Moment hierarchy for the mixed-spin (1/2, 2) Heisenberg model on the diamond-decorated honeycomb lattice, J = (1, 1)

Spins 1/2 (A sites) and 2 (B sites) sit on the infinite honeycomb lattice with every bond replaced by a bonded pair of sites, each joined to both its ends. Its 2D cell has eight sites (A1, A2, B1 to B6), and B3(−1,0) is B3 shifted by (−1,0) cells. Each cell's 15 bonds form two symmetry classes:
class 1, J₁ = 1: A1–B1, A1–B2, A1–B3(−1,0), A1–B4(−1,0), A1–B5, A1–B6, A2–B1, A2–B2, A2–B3, A2–B4, A2–B5(0,1), A2–B6(0,1) (making a connected net)
class 2, J₂ = 1: B1–B2, B3–B4, B5–B6 (making dimers)
H = Σ J Sᵢ·Sⱼ counts each bond once, with ħ = 1. Bound the ground-state energy per site, e.

Bounds and proved ranges are rounded outwards (lower ends down, upper ends up), and a tiny safety margin can shift even round values. Gaps and percentages come from the printed numbers.

Let c₁, c₂ be the means of ⟨S·S⟩ over each class. Then e = 1.5 c₁ + 0.375 c₂. Squares give a first bound. Their four-spin terms cancel by S×S = iS, and an unbonded pair is given its extreme S·S.
Let S be B1's spin, and L₁ the sum over A1, A2 and L₂ the spin of B2. For U = −0.3 S + 0.7 L₁ + 0.7 L₂ + iS×(L₁ + L₂) and V = 6 + S·(L₁ + L₂),
  0 ≤ U†·U + V² = 36.54 + 12.58 S·L₁ + 12.58 S·L₂ + 6.49 L₁² + 12.98 L₁·L₂ + 6.49 L₂².
On average S·L₁ = 2c₁, S·L₂ = c₂, L₁² ≤ 2, L₁·L₂ = 2c₁ and L₂² = 6, so 51.12 c₁ + 12.58 c₂ ≥ −88.46.
At the same site, for U = −41.1 S − 40.1 L₁ − 40.1 L₂ + iS×(L₁ + L₂) and V = 6 + S·(L₁ + L₂),
  0 ≤ U†·U + V² = 10171.26 + 3309.22 S·L₁ + 3309.22 S·L₂ + 1614.01 L₁² + 3228.02 L₁·L₂ + 1614.01 L₂².
On average S·L₁ = 2c₁, S·L₂ = c₂, L₁² ≤ 2, L₁·L₂ = 2c₁ and L₂² = 6, so 13074.48 c₁ + 3309.22 c₂ ≥ −23083.34.
Multiplying by 0.01298 and 1599/25000000 and adding gives e ≥ −2.62463 + R, with the remainder R = 0.00022 c₁ + 0.00006 c₂ (rounded away from zero). Since c₁ ≥ −3/2 and c₂ ≥ −6, R ≥ −0.00069. So e ≥ −2.6254.

Any state bounds e from above. These repeat a unit along the given cell vectors, perhaps with commuting or disjoint gates on top, so that interval arithmetic can evaluate them on the infinite lattice.
optimized unit | repeated by | e ≤
eight unentangled spins | (1,0) (0,1) | −1.6875 + 10⁻⁶
eight spins with 15 commuting gates exp(−iθSᶻSᶻ), one a bond, in local axes | (1,0) (0,1) | −2.1283
one 8-site cluster | (1,0) (0,1) | −2.3749
three 8-site clusters joined by two 3-site and one 2-site gate | (1,1) (1,−2) | −2.3749

The matrix ⟨P†Q⟩ over any list of operators is positive semidefinite in every state. A ground state averaged over symmetries keeps its energy, so entries can be equated under translations and 24 point operations, and many vanish or coincide by spin symmetries and time reversal. Optimizing over the remaining entries, or moments, is a semidefinite program, whose dual certificate is verified in interval arithmetic. Lists are centred on A1 and B1, with 1 included, and reach is the sum of an operator's sites' distances from the centre, in bonds. For example, with A1, B1, B2 as sites 0 to 2, the matrix's real part, summed over components, includes
P \ Q | S₀ | S₁ | S₂ | iS₀×S₁ | iS₀×S₂
S₀ | 3/4 | c₁ | c₁ | −c₁ | −c₁
S₁ | c₁ | 6 | c₂ | c₁ | 0
S₂ | c₁ | c₂ | 6 | 0 | c₁
iS₀×S₁ | −c₁ | c₁ | 0 | 3 − (1/2)c₁ | (1/2)c₂
iS₀×S₂ | −c₁ | 0 | c₁ | (1/2)c₂ | 3 − (1/2)c₁

rung | operators added (how many at each centre) | moments | e ≥ | relative gap to −2.3749 | uncertified c₁, c₂ | seconds
1 | Sᵢ to reach 1 (7+4) | 5 | −2.8126 | 18% | −0.75, −4.50 | <0.1
2 | Sᵢ to reach 7 (91+78) | 86 | −2.8126 | 18% | −0.75, −4.50 | 0.1
3 | Sᵢ·Sⱼ on bonds to reach 8 (45+49) | 160 | −2.5053 | 5.5% | −0.29, −5.51 | 0.2
4 | Sᵢ×Sⱼ on bonds to reach 10 (81+65) | 383 | −2.4268 | 2.2% | −0.25, −5.47 | 0.9
5 | rank-2 SᵢSⱼ on bonds to reach 8 (45+49) | 383 | −2.4268 | 2.2% | −0.25, −5.47 | 0.9
6 | products of spins two steps apart to reach 4 (117+87) | 932 | −2.4261 | 2.2% | −0.25, −5.46 | 2
7 | three-spin products to reach 3 (84+48) | 1372 | −2.4095 | 1.5% | −0.24, −5.47 | 6
8 | Sᵢ to reach 8 (103+114); Sᵢ·Sⱼ on bonds to reach 16 (180+189); Sᵢ×Sⱼ on bonds to reach 14 (150+135); rank-2 SᵢSⱼ on bonds to reach 14 (150+135); products of spins two steps apart to reach 8 (315+255); three-spin products to reach 7 (192+176) | 4446 | −2.4091 | 1.4% | −0.24, −5.47 | 62
Rank 2 is the symmetric traceless part of the tensor product, and pairs two steps apart get all three products. Three-spin products live on connected triples, as Sᵢ(Sⱼ·Sₖ) and Sᵢ·(Sⱼ×Sₖ). The levels of a triangle require 2c₁ + c₂ ≥ −6, but rung 3 has −6.09. Rung 4 has −5.97.

Starting from rung 7's −2.4095, each group of operators is either dropped or extended by one shell, and the extensions' gains were used to choose rung 8:
operators | e ≥ if dropped | next reach (how many) | moments | e ≥ if extended
Sᵢ | −2.4234 | 8 (103+114) | 1538 | −2.4095
Sᵢ·Sⱼ on bonds | −2.4104 | 9 (69+65) | 1437 | −2.4095
Sᵢ×Sⱼ on bonds | −2.4223 | 11 (105+97) | 1512 | −2.4095
rank-2 SᵢSⱼ on bonds | −2.4096 | 9 (69+65) | 1437 | −2.4095
products of spins two steps apart | −2.4118 | 6 (171+183) | 1729 | −2.4094
three-spin products | −2.4261 | 4 (96+80) | 1477 | −2.4094
Dropping three-spin products costs most, 0.0166 or 48% of that rung's gap. Adding Sᵢ·Sⱼ on bonds gained 0.3073 at first, but only 0.0009 of that is lost by dropping them now.

Rung 8 raises the −2.6254 worked out above to −2.4091, with a separate certificate that isn't printed. So −2.4091 ≤ e ≤ −2.3749, which is 0.6874 to 0.7216 below the unentangled state's −1.6875. Diagonalizing 8 sites with periods (1,0) (0,1) gives an uncertified −2.3750. Minimizing and maximizing a mean under rung 7 and e ≤ −2.3749 bounds it too.
symmetry-averaged mean | rung 8, uncertified | best trial state | proved range
c₁ | −0.238 | −0.167 | −0.336 to −0.137
c₂ | −5.470 | −5.667 | −5.785 to −4.992
S·S on A1–A2 (2 steps) | 0.175 | not run | −0.047 to 0.248
S·S on A1–B3 (3 steps) | −0.116 | not run | −0.243 to 0.060
S·S on A1–A1(1,0) (4 steps) | 0.138 | not run | ≥ −0.173

At other values of J₂, rung 7 and a state with commuting gates, its repeating unit and angles chosen afresh for each row, give these bounds, beside the rung's uncertified means:
J₂ | e ≥ | e ≤ | relative gap | c₁ | c₂ | S·S on A1–A2
0.25 | −1.2595 | −1.2448 | 1.2% | −0.95 | 1.82 | 0.22
0.5 | −1.4623 | −1.3446 | 8.8% | −0.46 | −4.14 | 0.20
0.75 | −1.9092 | −1.7090 | 12% | −0.31 | −5.16 | 0.19
1.25 | −2.9311 | −2.5695 | 14% | −0.19 | −5.64 | 0.17
1.5 | −3.4637 | −3.0221 | 15% | −0.17 | −5.72 | 0.17
2 | −4.5450 | −3.9459 | 15% | −0.12 | −5.82 | 0.17